A rational local energy for an oscillator with a non-polynomial term in three dimensions

(a) A particle in three dimensions has H = −∇² + V with V = 4r² − 1/(1 + r²) + 4/(1 + r²)² (ħ²/2m = 1). E₀ is its lowest energy. Bound E₀ by Barta's inequality, with a polynomial factor in the positive function, and by a trial state.
(b) E₀ is its lowest energy with angular momentum ℓ = 1. The rest is as in (a).

Bounds are rounded outwards (lower ones down, upper ones up). Gaps and percentages come from the rounded numbers as printed.

(a) The ground state has no node, so work among radial states. Here ∇²ψ = ψ″ + 2ψ′/r, with weight r². Put y = 1/(1 + r²) ∈ (0, 1], so that y′ = −2ry², r² = 1/y − 1 and V = 4/y − 4 − y + 4y².

If ψ > 0 and U = Hψ/ψ, the energy of any gψ is ∫ψ²(g′² + Ug²) with the same weight, so E₀ ≥ inf U.

Take ψ = φ = y. Then
  ψ′/φ = −2ry
  ∇²ψ/φ = 2y − 8y²
  U = 4/y − 4 − 3y + 12y²
  y(U − 5) = 4 − 9y − 3y² + 12y³ = 12y(y − 1/2)² + 9(y − 2/3)² ≥ 0
so E₀ ≥ 5.

Take ψ = (1 − y/2)φ with φ = y^(7/4). Then
  ψ′/φ = r(11y²/4 − 7y/2)
  ∇²ψ/φ = 35y/4 − 253y²/8 + 165y³/8
  U = (4/y − 6 − 31y/4 + 289y²/8 − 181y³/8)/(1 − y/2)
  y(2 − y)(U − 28/5) = 8 − 116y/5 − 99y²/10 + 289y³/4 − 181y⁴/4 = (y − 1/2)²[(1 − y)(73/4 + 181y/4) + 111/20] + (369/80)(y − 2/3)² ≥ 0
so E₀ ≥ 28/5 = 5.6.

Take ψ = (1 − 13y/10 + y²/2)φ with φ = y^(23/10). It is positive, as 1 − 13y/10 + y²/2 = (1 − y)(4/5 − y/2) + 1/5. Then
  ψ′/φ = r(−23y/5 + 429y²/50 − 43y³/10)
  ∇²ψ/φ = 414y/25 − 9801y²/125 + 26617y³/250 − 2279y⁴/50
  U = (4/y − 46/5 − 259y/25 + 20427y²/250 − 14021y³/125 + 2379y⁴/50)/(1 − 13y/10 + y²/2)
  y(10 − 13y + 5y²)(U − 25/4) = 40 − 309y/2 − 447y²/20 + 78583y³/100 − 28042y⁴/25 + 2379y⁵/5 = (y − 1/2)²[(y − 7/8)²(18677/100 + 2379y/5) + (21599/1280 − 26299y/1600)] + 13/400 + 3y/25 + y²/4 ≥ 0
so E₀ ≥ 25/4 = 6.25.

Upper bound. The mean energy of any trial state is at least E₀. The state ψ = y^a has ⟨yⁿ⁺¹⟩/⟨yⁿ⟩ = (4a + 2n − 3)/(2(2a + n)), and kinetic energy 3a(4a − 3)/(2(2a + 1)). So ⟨H⟩ = 3a(4a − 3)/(2(2a + 1)) + 8(2a − 1)/(4a − 5) − 4 − (4a − 3)/(4a) + (4a − 1)(4a − 3)/(2a(2a + 1)), which has a minimum near a = 2.20, and a = 2 gives E₀ ≤ 3 + 8 − 4 − 5/8 + 7/4 = 65/8 < 8.13.

A more flexible state does better. Take ψ = (1 − 4y/5)φ with φ = y³, so that ψ′/φ = r(32y²/5 − 6y). Averaging over the normalized φ², ⟨yⁿ⁺¹⟩/⟨yⁿ⟩ = (2n + 9)/(2(n + 6)), so ⟨1/y⟩ = 10/7, ⟨y⟩ = 3/4, ⟨y²⟩ = 33/56, ⟨y³⟩ = 429/896 and ⟨y⁴⟩ = 715/1792. Then
  norm = ⟨1 − 8y/5 + 16y²/25⟩ = 1 − 6/5 + 66/175 = 31/175
  kinetic = ⟨36y − 564y²/5 + 2944y³/25 − 1024y⁴/25⟩ = 27 − 4653/70 + 9867/175 − 572/35 = 199/350
  potential = ⟨4/y − 52/5 + 199y/25 + 76y²/25 − 176y³/25 + 64y⁴/25⟩ = 40/7 − 52/5 + 597/100 + 627/350 − 4719/1400 + 143/140 = 1017/1400
and E₀ ≤ (199/350 + 1017/1400)/(31/175) = 1813/248 < 7.32.

So 6.25 ≤ E₀ ≤ 7.32, a gap of 25% of the zero-point energy (4.28). Numerically (uncertified) E₀ ≈ 7.025. On the same scale the lower bounds 5.00, 5.60 and 6.25 miss it by 47%, 33% and 18%, and the upper bounds 8.13 and 7.32 by 26% and 6.9%.

(b) Writing ψ = rYf(r), with Y a spherical harmonic, makes f a radial function in 5 dimensions, with ∇²f = f″ + 4f′/r and weight r⁴.

If f > 0 and U = Hf/f, the energy of any gf is ∫f²(g′² + Ug²) with the same weight, so E₀ ≥ inf U.

Take f = φ = y². Then
  f′/φ = −4ry
  ∇²f/φ = 4y − 24y²
  U = 4/y − 4 − 5y + 28y²
  y(U − 49/6) = 4 − 73y/6 − 5y² + 28y³ = 28y(y − 1/2)² + 23(y − 5/12)² + 1/144 ≥ 0
so E₀ ≥ 49/6 > 8.16.

Take f = (1 − 11y/6 + y²)φ with φ = y³. It is positive, as 1 − 11y/6 + y² = (y − 11/12)² + 23/144. Then
  f′/φ = r(−6y + 44y²/3 − 10y³)
  ∇²f/φ = 18y − 364y²/3 + 650y³/3 − 120y⁴
  U = (4/y − 34/3 − 23y/3 + 739y²/6 − 225y³ + 124y⁴)/(1 − 11y/6 + y²)
  y(6 − 11y + 6y²)(U − 75/8) = 24 − 497y/4 + 457y²/8 + 2731y³/4 − 1350y⁴ + 744y⁵ = (y − 2/5)²[(y − 7/10)²(1434/5 + 744y) + (3257/1000 − 317y/100)] + 2(y − 7/10)² + 43/3125 + y/500 ≥ 0
so E₀ ≥ 75/8 > 9.37.

Upper bound, from the last function. Averaging over the normalized φ², ⟨yⁿ⁺¹⟩/⟨yⁿ⟩ = (2n + 7)/(2(n + 6)), so ⟨1/y⟩ = 2, ⟨y⟩ = 7/12, ⟨y²⟩ = 3/8, ⟨y³⟩ = 33/128, ⟨y⁴⟩ = 143/768, ⟨y⁵⟩ = 143/1024 and ⟨y⁶⟩ = 221/2048. Then
  norm = ⟨1 − 11y/3 + 193y²/36 − 11y³/3 + y⁴⟩ = 1 − 77/36 + 193/96 − 121/128 + 143/768 = 259/2304
  kinetic = ⟨36y − 212y² + 4600y³/9 − 5656y⁴/9 + 1180y⁵/3 − 100y⁶⟩ = 21 − 159/2 + 6325/48 − 101101/864 + 42185/768 − 5525/512 = 5435/13824
  potential = ⟨4/y − 56/3 + 316y/9 − 256y²/9 − 49y³/36 + 190y⁴/9 − 47y⁵/3 + 4y⁶⟩ = 8 − 56/3 + 553/27 − 32/3 − 539/1536 + 13585/3456 − 6721/3072 + 221/512 = 8957/9216
and E₀ ≤ (5435/13824 + 8957/9216)/(259/2304) = 37741/3108 < 12.15.

So 9.37 ≤ E₀ ≤ 12.15, a gap of 36% of the height above the bottom of the well (7.81). Numerically (uncertified) E₀ ≈ 10.555. On the same scale the lower bounds 8.16 and 9.37 miss it by 31% and 15%, and the upper by 20%.